Zero-point energy of ²³Na⁶³Cu from local energies

The ¹Σ⁺ state of ²³Na⁶³Cu, not rotating, is modelled in cm⁻¹ on the whole line by

H = −0.9036 d²/dx² + V, V = 11710y² + 200y³ + 2000y⁴, y = 1 − e⁻ˣ < 1.

Here x = 0.95(r − 2.582) for a bond length r in Å, and the reduced mass 16.838 u gives the kinetic coefficient K = 0.9036. V was fitted to CCSD(T)/def2-TZVPP energies from 2.22 to 3.10 Å (rms error 1 cm⁻¹ about its unrounded minimum) and made to keep a single well outside that range; the rounded numbers define H.

Enclose the lowest eigenvalue E₀, and test the spectroscopic formulas for ²³Na⁶³Cu against it. All claims are about this model, not about experiment.

Bounds, including any figure marked "at least", are rounded outwards (lower ones down, upper ones up). Slacks and percentages come from the printed numbers.

Expanding, V = 11710(x² − 0.9829x³ + 0.7285x⁴ + …). Perturbation theory then gives levels Y₀₀ + ωₑ(v + ½) − ωₑxₑ(v + ½)², with ωₑ = 2√(0.9036·11710) = 205.729492, ωₑxₑ = 0.649450 and Dunham's constant Y₀₀ = 0.055887.

A Morse curve D(y − η)² has levels (2v + 1)√(KD)(1 − η) − K(v + ½)². With D = 11723 and η = −4×10⁻⁵, V minus that curve is about −1.876×10⁻⁵ − 0.9378y − 13y² + 200y³ + 2000y⁴, which is at least −0.043 (lowest at y = 0.047). So

E₀ ≥ √(0.9036·11723)·1.00004 − 0.9036/4 − 0.043 ≥ 102.65.

For A = d/dx + W(y), H = K A†A + U with U = V − KW² + K(1 − y)dW/dy, so E₀ ≥ min U. A linear W repeats the Morse comparison. A term wy² in W would cancel the 200y³ at w ≈ 0.971, and keeps U bounded below for |w| < √(2000/0.9036) = 47.0. Take

W = −0.4915 + 113.92y + 0.96y²,
U ≈ 102.7198 − 0.01504y − 17.59y² + 2.359y³ + 1999y⁴.

U has minima 102.6814 at y = −0.067 and 102.6808 at y = 0.066, so E₀ ≥ 102.680. That removes 28% of the Morse bound's slack. It is still 0.078 under the best upper bound below, 102.7576617. In an uncertified grid solution the discarded K⟨A†A⟩ accounts for 0.00016 cm⁻¹, and the rest is the mean of U above the bound.

From above, take φ = exp(−113.51x − 114e⁻ˣ). Integrating by parts, 228⟨yⁿ⁺¹⟩ = (0.98 − n)⟨yⁿ⟩ + n⟨yⁿ⁻¹⟩, so ⟨y⟩ = 0.004298, ⟨y²⟩ = 0.00438558787, ⟨y³⟩ = 1.8084×10⁻⁵ and ⟨y⁴⟩ = 5.754488×10⁻⁵. The kinetic energy is 0.9036·113.51/2, and

E₀ ≤ ⟨H⟩ ≈ 51.2838180 + 51.3552340 + 0.0036168 + 0.1150898, at most 102.757759.

The local energy Hφ/φ ≈ 102.793 − 2.06y − 33.19y² + 200y³ + 2000y⁴ has variance σ² = 0.055970. Also V ≥ 11760(y + 0.0001)² − 0.5, which puts E₁ above 306.7. Temple's inequality, E₀ ≥ ⟨H⟩ − σ²/(E₁ − ⟨H⟩), then lowers ⟨H⟩ by 0.055970/(306.7 − 102.757759) ≈ 0.0002744, to E₀ ≥ 102.757484.

Now multiply φ by a polynomial F(y). Any positive ψ gives Barta's bound E₀ ≥ min Hψ/ψ, which is the factorization with W = −ψ′/ψ; a linear program chooses F for it. Temple's bound uses the F of lowest energy (Ritz's). Each slack is the distance below 102.7576617, relative to the anharmonic shift |E₀ − ωₑ/2| = 0.107.

degree ≤ | Barta | slack | Temple | slack | Ritz (upper) | time
0 | 102.59 | 157% | 102.757484 | 0.17% | 102.757759 | 200 ms
2 | 102.662 | 89% | 102.75750 | 0.15% | 102.757729 | 400 ms
4 | 102.673 | 79% | 102.7576582 | 0.0033% | 102.7576626 | 500 ms
6 | 102.7541 | 3.3% | 102.7576616 | 9.3×10⁻⁵% | 102.7576617 | 700 ms
8 | 102.757568 | 0.088% | 102.7576616 | 9.3×10⁻⁵% | 102.7576617 | 1.4 s

Barta's certificate for degree ≤ 6 is F = 1 + 0.00227y + 0.0217y² − 0.283y³ − 2.65y⁴ − 1.68y⁵ + 3.7y⁶. Its local energy dips to 102.75489 at y = −0.128, 102.75416 at y = −0.010 and 102.75418 at y = 0.096, while φ has an rms width of 0.066 in y. Sturm's theorem shows that neither F nor (H − 102.7541)(Fφ)/φ has a root with y ≤ 1.

Barta's bound passes Temple's for φ alone at degree 8. For ²³Na⁶³Cu the best enclosure is 102.7576616 ≤ E₀ ≤ 102.7576617 cm⁻¹. Hence ωₑ/2 = 102.865 is too high by at least 0.10, ωₑ/2 − ωₑxₑ/4 = 102.7024 is too low by at least 0.055 and ωₑ/2 − ωₑxₑ/4 + Y₀₀ = 102.758271 is too high by at least 0.00060.

Gaps and ratios use the printed bounds unless stated. Intermediate decimals and uncertified values are each rounded from full precision, but the tested formulas use the printed constants. The final lower bound is the table's at degree 6, and the worked certificates are lower rungs.